Enclosing the natural occupation numbers of 3-cyanopyridine

3-Cyanopyridine, C₆H₄N₂, is the planar ring N–CH–C(CN)–CH–CH–CH, numbered 1 to 6 in that order, with C7–N8 on C3. The ring atoms lie on a circle in the yz plane, with z pointing from its centre to N1 and numbers increasing from +z towards +y, and outside bonds are radial. It has N1–C2 = 1.33, C2–C3 = 1.41, C3–C4 = 1.41, C4–C5 = 1.39, C5–C6 = 1.40, C6–N1 = 1.33, C3–C7 = 1.44, C7–N8 = 1.16 and C–H = 1.09 Å. Ĥ is the Coulomb Hamiltonian of 8 π electrons (46 more are frozen) in 8 orbitals: π₁² π₂² π₃² π₄² of Hartree–Fock (RHF) in cc-pVDZ, and the 4 virtual π combinations closest to the STO-3G space. Its rounded integrals define a finite-basis problem, not the continuum one. Energies are in mEh, with totals counted from E(RHF) = −338.450 Eh. The Fock levels are π₁ −578, π₂ −500 (37% on C7), π₃ −404 (34% on C4), π₄ −367 (26% on C3), π₅ 150 (29% on C6), π₆ 190 (32% on C2), π₇ 335 (30% on C7) and π₈ 452 (23% on C3). Percentages are uncertified weights of orbitals on atoms and, below, of vectors in excitations i → a of the RHF determinant (only the largest are listed).

ψ is the lowest of 1764 ¹A′ states (in Cs), and n₁ ≥ … ≥ n₈ are the eigenvalues of its spin-summed one-electron density matrix. Given sharp floors L under its energy and β under the next level, bound them from the energies E and occupations of trial states φ: configuration interaction truncated by excitation rank. Bounds are rounded outwards. Widths are taken from the printed bounds; other table entries, intermediate steps and diagnostics use unrounded values.

As an exception, sums of occupations come from their rounded bounds. The margin (±) from Weyl's inequality is rounded up.

The second ¹A′ level (29% π₄ → π₆), rounded down, is β = 138. A verified Cholesky factorization of Ĥ − β plus a rank-one term proves that only ψ lies below it (this step needs the whole matrix, and is not timed below). A converged Temple bound gives L ≈ −96.37844. By Eckart, the angle between φ and ψ has sin²θ ≤ (E − L)/(β − L). Half of any orbital's occupation is a probability, sin²α, and no measurement separates two states by more than their angle, so α moves by at most θ. By min–max this holds for each n_k.

CISDT lies 6.9769 above L, so θ ≤ arcsin √(6.9769/234.378) ≈ 0.1735. Its n₅ = 0.0719 has α = 0.1907, so ψ's lies between 2 sin²(0.1907 − θ) and 2 sin²(0.1907 + θ), in [0.0005, 0.2537]. Its n₄ = 1.9318 has α = 1.3851, so ψ's lies between 2 sin²(1.3851 − θ) and 2 sin²(1.3851 + θ), in [1.753, 2]. Weyl's inequality with the trace distance gives only n₅ = 0.0719 ± 0.346, which does not even prove it positive. The last column divides by the uncertified true n₅ = 0.0896.
φ | dimension | ms to find φ | E − L | θ ≤ | true θ (uncertified) | n₄ of φ | of ψ | n₅ of φ | of ψ | width/n₅
RHF | 1 | <0.1 | 96.4 | 0.697 | 0.36 | 2 | [1.177, 2] | 0 | [0, 0.823] | 9.2
CISD | 153 | 1 | 8.27 | 0.189 | 0.086 | 1.9354 | [1.739, 2] | 0.0682 | [0, 0.268] | 3.0
CISDT | 569 | 13 | 6.98 | 0.174 | 0.075 | 1.9318 | [1.753, 2] | 0.0719 | [0.0005, 0.2537] | 2.8
CISDTQ | 1195 | 150 | 0.252 | 0.0329 | 0.011 | 1.9156 | [1.887, 1.940] | 0.0886 | [0.063, 0.118] | 0.61
CISDTQ5 | 1611 | 340 | 0.174 | 0.0273 | 0.0087 | 1.9153 | [1.891, 1.936] | 0.0890 | [0.067, 0.113] | 0.51
CISDTQ56 | 1747 | 440 | 0.00142 | 0.00247 | 0.00065 | 1.9146 | [1.9125, 1.9166] | 0.0896 | [0.0876, 0.0917] | 0.046

With CISDTQ56's θ ≤ 0.00247:
occupation | φ's natural orbital | in φ | α | in ψ
n₁ | 97% π₁ | 1.9645 | 1.4373 | [1.9632, 1.9659]
n₂ | 97% π₂ | 1.9460 | 1.4058 | [1.9444, 1.9477]
n₃ | 84% π₃ | 1.9188 | 1.3679 | [1.9168, 1.9208]
n₄ | 89% π₄ | 1.9146 | 1.3627 | [1.9125, 1.9166]
n₅ | 100% π₅ | 0.0896 | 0.2133 | [0.0876, 0.0917]
n₆ | 100% π₆ | 0.0824 | 0.2044 | [0.0804, 0.0844]
n₇ | 94% π₇ | 0.0520 | 0.1619 | [0.0504, 0.0536]
n₈ | 94% π₈ | 0.0320 | 0.1269 | [0.0308, 0.0333]

The weak occupations, from n₅ on, add up to [0.249, 0.263], while 8 less the others gives [0.249, 0.264]. Between 0.02 and 1.98, a common rule for choosing active orbitals, lie n₁ to n₈, and provably no others. Lowering L by 0.1 would widen n₅ to [0.073, 0.108], by 1 to [0.043, 0.152] and by 10 to [0.0001, 0.3282].